Choosing moments to bound the energy of a nine-site piece of the triangular lattice in the Hubbard model

The sites, with one orbital each, lie on a triangular grid:

   1   2   3   4
 5       6       7
   8   9

The 10 nearest-neighbour bonds are 1–2–3–4, 8–9, 1–5, 2–6, 3–6, 4–7, 5–8 and 6–9. The Hamiltonian is H = −t Σ hᵢⱼ + U Σ nᵢ↑nᵢ↓, where hᵢⱼ = Σσ (c†ᵢσ cⱼσ + h.c.) hops along a bond. Here t = −1 and U = 8, so energies are in units of |t|.

E₀ is the lowest energy of this finite lattice model with nine electrons. Which of 11 families of constraints raise a lower bound on it most cheaply?

Bounds are rounded outwards (lower ones down, upper ones up). Unless stated otherwise, gaps and percentages come from the printed numbers.

The one-electron levels are −2, −1.782, −1 (twice), −0.287, 1 (twice), 1.552 and 2.517, so nine free electrons leave an open shell, with one in the orbital at −0.287, at a total of −11.85. With the interaction, the best determinant found gives E₀ ≤ −2.2258, and a Lanczos vector of spin 1/2 over 15,876 determinants gives E₀ ≤ −3.0504. Their difference, 0.8246, serves as the correlation energy.

A ground state chosen with total Sᶻ = ½ makes the matrix ⟨A†B⟩ positive semidefinite for A, B in any list of operators, and has ⟨A†(Σnᵢ − 9)⟩ = ⟨A†(Sᶻ − ½)⟩ = 0, so the least ⟨H⟩ under these conditions is a lower bound. The first list has 1, cᵢσ, nᵢ, nᵢ↑nᵢ↓, cᵢ↑cᵢ↓, the spins Sᵢ and their adjoints. Averaging over the symmetry (1↔9, 2↔6, 5↔8) leaves 282 unknown moments, and the bound is −11.7505. No state has the optimal moments found. They make site 4 empty, single and double with probabilities p₀ = 0.000, p₁ = 1.000 and p₂ = 0.000, for which Cauchy–Schwarz limits √(⟨h₃₄⟩² + ⟨h₄₇⟩²) to √(8p₁)(√p₀ + √p₂) = 0.00, yet they have √(1.123² + 1.588²) = 1.94.

At site 2 the equations of motion are
  [c₂↑, H] = c₁↑ + c₃↑ + c₆↑ + 8n₂↓c₂↑,
  [n₂↓c₂↑, H] = 8n₂↓c₂↑ + (n₂↓c₁↑ − S⁻₂c₁↓ + c†₁↓c₂↑c₂↓) + (n₂↓c₃↑ − S⁻₂c₃↓ + c†₃↓c₂↑c₂↓) + (n₂↓c₆↑ − S⁻₂c₆↓ + c†₆↓c₂↑c₂↓).
They suggest some of these 11 candidates, each taken together with adjoints, spin-rotated images and i ↔ j:
- Hubbard operators: nᵢ↓cᵢ↑ on the 9 sites
- bond hops: c†ᵢσ cⱼσ′ on the 10 bonds
- bond pairs: cᵢσ cⱼσ′ on the 10 bonds
- spin-dressed electrons: Sᶻᵢcⱼ↑ + S⁻ᵢcⱼ↓ on the 10 bonds
- charge-dressed electrons: nᵢcⱼ↑ on the 10 bonds
- pair-dressed holes: c†ⱼ↓cᵢ↑cᵢ↓ on the 10 bonds
- spin-3/2 operators: S⁺ᵢcⱼ↓ on the 10 bonds
- spin-dressed Hubbard operators: Sᶻᵢ(nⱼ↓ − ½)cⱼ↑ + S⁻ᵢ(nⱼ↑ − ½)cⱼ↓ on the 10 bonds
- distant spin dressings: Sᶻᵢcₖ↑ + S⁻ᵢcₖ↓ on the 11 pairs i, k two bonds apart
- distant pairs: cᵢσ cₖσ′ on the 11 pairs i, k two bonds apart
- two-site density matrices: ρ ⪰ 0 on the 10 bonds

Each round tries every candidate left. The table gives the share of the remaining gap that it closes, and in brackets the moments that it adds. Of those that close at least 2% and a third of the round's largest share, the best per added moment is kept. A row ends when its family is kept, and too large means over 3500 moments. Nothing tried in round 6 reaches 2%, so we stop there. Figures for sets whose bounds aren't printed use unrounded values.

candidate | round 1 | round 2 | round 3 | round 4 | round 5 | round 6
Hubbard operators | 89% (120) | 74% (82)
bond hops | 87% (577) | 72% (553) | 7% (553) | 10% (490) | 0.1% (490) | 1% (421)
bond pairs | 77% (237) | 55% (213) | 1% (213) | <0.1% (190) | 0% (190) | 0% (190)
spin-dressed electrons | <0.1% (377) | 31% (339) | 59% (480)
charge-dressed electrons | 78% (357) | 52% (319) | 14% (457) | 5% (725) | 5% (1004) | too large
pair-dressed holes | 60% (329) | 19% (305) | 8% (449) | 5% (729) | 7% (992) | too large
spin-3/2 operators | <0.1% (550) | 18% (517) | 3% (658) | 31% (806) | 19% (1040) | too large
spin-dressed Hubbard operators | 0.1% (410) | 12% (372) | 47% (480) | 53% (705)
distant spin dressings | <0.1% (426) | 22% (426) | 12% (540) | 43% (925) | 37% (1213)
distant pairs | 5% (277) | 14% (277) | 0% (253) | 19% (253) | 3% (253) | 0% (225)
two-site density matrices | 56% (38)

round | added | moments | largest block | seconds for the kept set | E₀ ≥ | gap/correlation energy
1 | two-site density matrices | 320 | 17 | 0.2 | −6.8392 | 459%
2 | Hubbard operators | 402 | 17 | 0.3 | −4.0274 | 118%
3 | spin-dressed electrons | 882 | 24 | 1.0 | −3.4496 | 48%
4 | spin-dressed Hubbard operators | 1587 | 36 | 2.9 | −3.2396 | 23%
5 | distant spin dressings | 2800 | 48 | 11 | −3.1704 | 15%

The spin-dressed electrons work together with the two-site density matrices: they raise the bound by 0.002 in round 1, but by 1.193 in round 2. Once the Hubbard operators are in, the gain from bond hops falls from 2.711 to 0.069. Leaving one family out of the final set multiplies its gap by 1.08 (two-site density matrices), 16 (Hubbard operators), 2.7 (spin-dressed electrons), 1.90 (spin-dressed Hubbard operators) and 1.58 (distant spin dressings).

Here are some uncertified moments of the optima found, beside the symmetry-averaged trial state's. Some spin correlations are left out.

moment | round 1 | round 2 | round 5 | trial state
⟨n₁⟩ | 0.999 | 1.001 | 0.999 | 0.999
⟨n₂⟩ | 1.001 | 1.000 | 1.002 | 1.004
⟨n₃⟩ | 0.999 | 0.998 | 1.000 | 0.995
⟨n₄⟩ | 1.000 | 1.000 | 0.999 | 0.998
⟨n₅⟩ | 1.001 | 1.000 | 1.000 | 1.000
⟨n₇⟩ | 0.998 | 1.000 | 1.000 | 1.000
⟨n₁↑n₁↓⟩ | 0.061 | 0.042 | 0.040 | 0.039
⟨n₂↑n₂↓⟩ | 0.062 | 0.053 | 0.049 | 0.049
⟨n₃↑n₃↓⟩ | 0.061 | 0.051 | 0.044 | 0.036
⟨n₄↑n₄↓⟩ | 0.057 | 0.040 | 0.039 | 0.038
⟨n₅↑n₅↓⟩ | 0.062 | 0.042 | 0.040 | 0.039
⟨n₇↑n₇↓⟩ | 0.038 | 0.021 | 0.022 | 0.021
⟨h₁₂⟩ | −1.278 | −0.744 | −0.690 | −0.695
⟨h₁₅⟩ | −1.271 | −0.739 | −0.645 | −0.595
⟨h₂₃⟩ | −0.811 | −0.633 | −0.450 | −0.345
⟨h₂₆⟩ | −1.023 | −0.653 | −0.498 | −0.551
⟨h₃₄⟩ | −1.227 | −0.774 | −0.617 | −0.623
⟨h₄₇⟩ | −0.797 | −0.709 | −0.721 | −0.704
⟨h₅₈⟩ | −1.272 | −0.748 | −0.677 | −0.697
⟨S₁·S₂⟩ | – | – | −0.436 | −0.452
⟨S₁·S₅⟩ | – | – | −0.404 | −0.356
⟨S₂·S₃⟩ | – | – | −0.203 | −0.102
⟨S₂·S₆⟩ | – | – | −0.232 | −0.298
⟨S₃·S₄⟩ | – | – | −0.377 | −0.392
⟨S₄·S₇⟩ | – | – | −0.507 | −0.495

With the multipliers checked in interval arithmetic, the families kept give −3.1704 ≤ E₀ ≤ −3.0504. For other values of U, here is the bracket with the first list and Hubbard operators, and the share of it that one more family closes.

U | −8 | −2 | 1 | 2 | 4 | 16
E₀ ≤ | −36.963 | −16.852 | −9.785 | −8.027 | −5.454 | −1.578
E₀ ≥ | −38.422 | −17.266 | −9.905 | −8.414 | −6.324 | −2.246
bond hops | 5% | 14% | 4% | 9% | 9% | 5%
bond pairs | 0% | 0% | 0% | 0% | 0% | 1%
spin-dressed electrons | 14% | 22% | 57% | 59% | 57% | 64%
charge-dressed electrons | 34% | 37% | 36% | 29% | 20% | 11%
pair-dressed holes | 27% | 27% | 20% | 14% | 8% | 4%
spin-3/2 operators | 1% | 2% | 5% | 4% | 2% | 1%
spin-dressed Hubbard operators | 6% | 10% | 17% | 18% | 23% | 63%
distant spin dressings | 11% | 18% | 26% | 22% | 16% | 6%
distant pairs | 0% | 0% | 0% | 0% | 0% | 0%
two-site density matrices | 27% | 6% | 3% | 2% | 1% | 2%